Relaxation of a shock in a biased exclusion process with up to 4 particles a site

A particle hops from a site with a to a neighbour with b at rate u(a)v(b) times 16/17 to the right and 1/17 to the left, where u(1…4) = 1, 1, 1, 3 and v(0…3) = 2, 2, 1, 1. Detailed balance makes minus the generator similar to a symmetric H = Σhᵢ on the infinite chain. Bound Δ, the infimum of its positive spectrum over finite changes to the empty chain, the full chain and the kink that is empty on the left and full on the right.

All bounds are rounded outwards (lower ones down, upper ones up). The percentage width comes from the printed bounds, as does the percentage after “at least”, which is rounded down.

By occupations, minus the generator has these nonzero blocks on one bond:
01 10: [[2,−2], [−32,32]]/17, eigenvalues 0, 2
02 11 20: [[2,−2,0], [−32,34,−2], [0,−32,32]]/17, eigenvalues 0, 26/17, 42/17
03 12 21 30: [[2,−2,0,0], [−16,18,−2,0], [0,−32,33,−1], [0,0,−32,32]]/17, characteristic polynomial x(289x³ − 1445x² + 2264x − 1092), eigenvalues 0, 0.942, 1.70, 2.35
04 13 22 31 40: [[6,−6,0,0,0], [−16,18,−2,0,0], [0,−16,17,−1,0], [0,0,−32,33,−1], [0,0,0,−96,96]]/17, eigenvalues 0, 0.790, 1.49, 1.98, 5.74
14 23 32 41: [[6,−6,0,0], [−16,17,−1,0], [0,−16,17,−1], [0,0,−96,96]]/17, characteristic polynomial x(289x³ − 2312x² + 4125x − 2022), eigenvalues 0, 0.861, 1.42, 5.72
24 33 42: [[3,−3,0], [−16,17,−1], [0,−48,48]]/17, characteristic polynomial x(289x² − 1156x + 915), eigenvalues 0, (34 − √241)/17, (34 + √241)/17
34 43: [[3,−3], [−48,48]]/17, eigenvalues 0, 3
The largest eigenvalue of any block is at most 29/5. The slowest blocks on two bonds are
3 particles: eigenvalues 0, 0.860, 1.62, 1.75, 1.88, …
4 particles: eigenvalues 0, 0.764, 1.37, 1.63, 1.85, …
5 particles: eigenvalues 0, 0.850, 1.42, 1.50, 1.80, …
6 particles: eigenvalues 0, 1.04, 1.29, 1.55, 1.78, …
7 particles: eigenvalues 0, 0.884, 1.37, 1.66, 1.74, …
8 particles: eigenvalues 0, 0.737, 1.34, 1.54, 1.78, …
9 particles: eigenvalues 0, 0.824, 1.37, 1.83, 2.70, …
244 334 343 424 433 442: [[3,−3,0,0,0,0], [−16,20,−3,−1,0,0], [0,−48,51,0,−3,0], [0,−48,0,51,−3,0], [0,0,−48,−16,65,−1], [0,0,0,0,−48,48]]/17, characteristic polynomial x(x − 1)(x − 3)²(289x² − 2023x + 3276), eigenvalues 0, 1, 2.54, 3 (×2), 4.46

Upper bounds. A lone particle or hole has the band w(1 − (8/17)cos k), with w = 2 or 3, so Δ ≤ 18/17. A kink's sector has exactly one zero mode, so by min–max the second level of any truncation is at least Δ. The configurations …0044…, …001344…, …0010344…, …002244…, …0014344… give [[6,−6,0,0,0], [−16,23,−2,−2,−3], [0,−32,39,0,0], [0,−16,0,22,0], [0,−48,0,0,59]]/17, whose lowest level is about 0.0216 and whose second is at most 1.04. A droplet, a few particles in the empty chain or holes in the full one, has no zero mode, so its first level counts. It is taken up to translation, at k = 0. Keeping more and more configurations:
sector of | configurations kept | Δ ≤ | seconds, including any abandoned larger truncations
…0044… | 5, 23, 226 | 1.04, 0.735, 0.6998 | 0.5
…00144… | 7, 29, 272 | 1.12, 0.831, 0.802 | 0.6
…00244… | 8, 32, 290 | 1.11, 0.964, 0.929 | 0.6
…00344… | 7, 29, 272 | 1.04, 0.827, 0.797 | 0.8
…00200… | 3, 5, 9, 15, 31 | 1.58, 1.56, 1.56, 1.56, 1.56 | 0.04
…00300… | 6, 15, 45, 120, 496 | 1.76, 1.76, 1.76, 1.76, 1.76 | 1
…00400… | 7, 22, 95, 372 | 2.46, 2.30, 2.29, 2.29 | 1
…004100… | 12, 45, 238 | 2.57, 2.46, 2.45 | 1
…44244… | 3, 5, 9, 15, 31 | 2.38, 2.34, 2.34, 2.34, 2.34 | 0.04
…44144… | 6, 15, 45, 120, 496 | 3.09, 2.97, 2.96, 2.96, 2.96 | 1
…44044… | 7, 22, 95, 372 | 3.77, 3.36, 3.32, 3.32 | 1
…440344… | 12, 45, 238 | 4.14, 3.75, 3.71 | 1

Lower bounds. Let εₘ be the least nonzero level of m consecutive terms with open ends. Terms more than 1 apart commute, so their products are ≥ 0, and ‖h‖ ≤ 29/5. Squaring the block and adding its translates, as Knabe did, then gives Δ ≥ (mεₘ − 29/5)/(m − 1), which no length below makes positive. More flexibly, a semidefinite program makes Σᵢⱼhᵢhⱼ/(m − |i − j|) − γΣhᵢ/m + Y⊗1 − 1⊗Y ≥ 0 on the block, where Y acts on the excited states of m − 1 terms, within each class of strings that they connect. Over all translates Y cancels and only distant products are missing, so H² ≥ γH and Δ ≥ γ.
m | largest matrix | εₘ ≥ | particles in it | unknowns in Y | γ | seconds
2 | 19 | 0.7367 | 8 | 30 | 0.6932 | 0.1
3 | 85 | 0.7129 | 8 | 813 | 0.6984 | 1
4 | 381 | 0.7056 | 12 | – | not run | 0.5

What mattered at m = 3. Each version of that inequality is limited by a worst block state (uncertified), whose products at distance 0, 1, … add up to about the best γ, in units of its energy. With Y = 0 it has 5, 86, 9% of its energy on successive terms, whereas Y forces equal shares.
version | % of its energy in the leading parts of h, by particles n on the bond | products by distance | γ
Y = 0 | n = 4: 75, n = 5: 9, n = 7: 7, n = 1: 4, the rest: 5 | 1.073, −0.504, 0.001 | 0.569
no products beyond distance 1 | n = 4: 78, n = 5: 9, n = 7: 5, n = 1: 4, the rest: 4 | 1.002, −0.306 | 0.6959
full | n = 4: 78, n = 5: 9, n = 7: 5, n = 1: 4, the rest: 4 | 0.998, −0.300, 0.001 | 0.6984

So 0.6984 ≤ Δ ≤ 0.6998, a width of 0.20% of the upper bound. The sector of …0044… therefore has a level at least 33% below the lone particle's and hole's bands.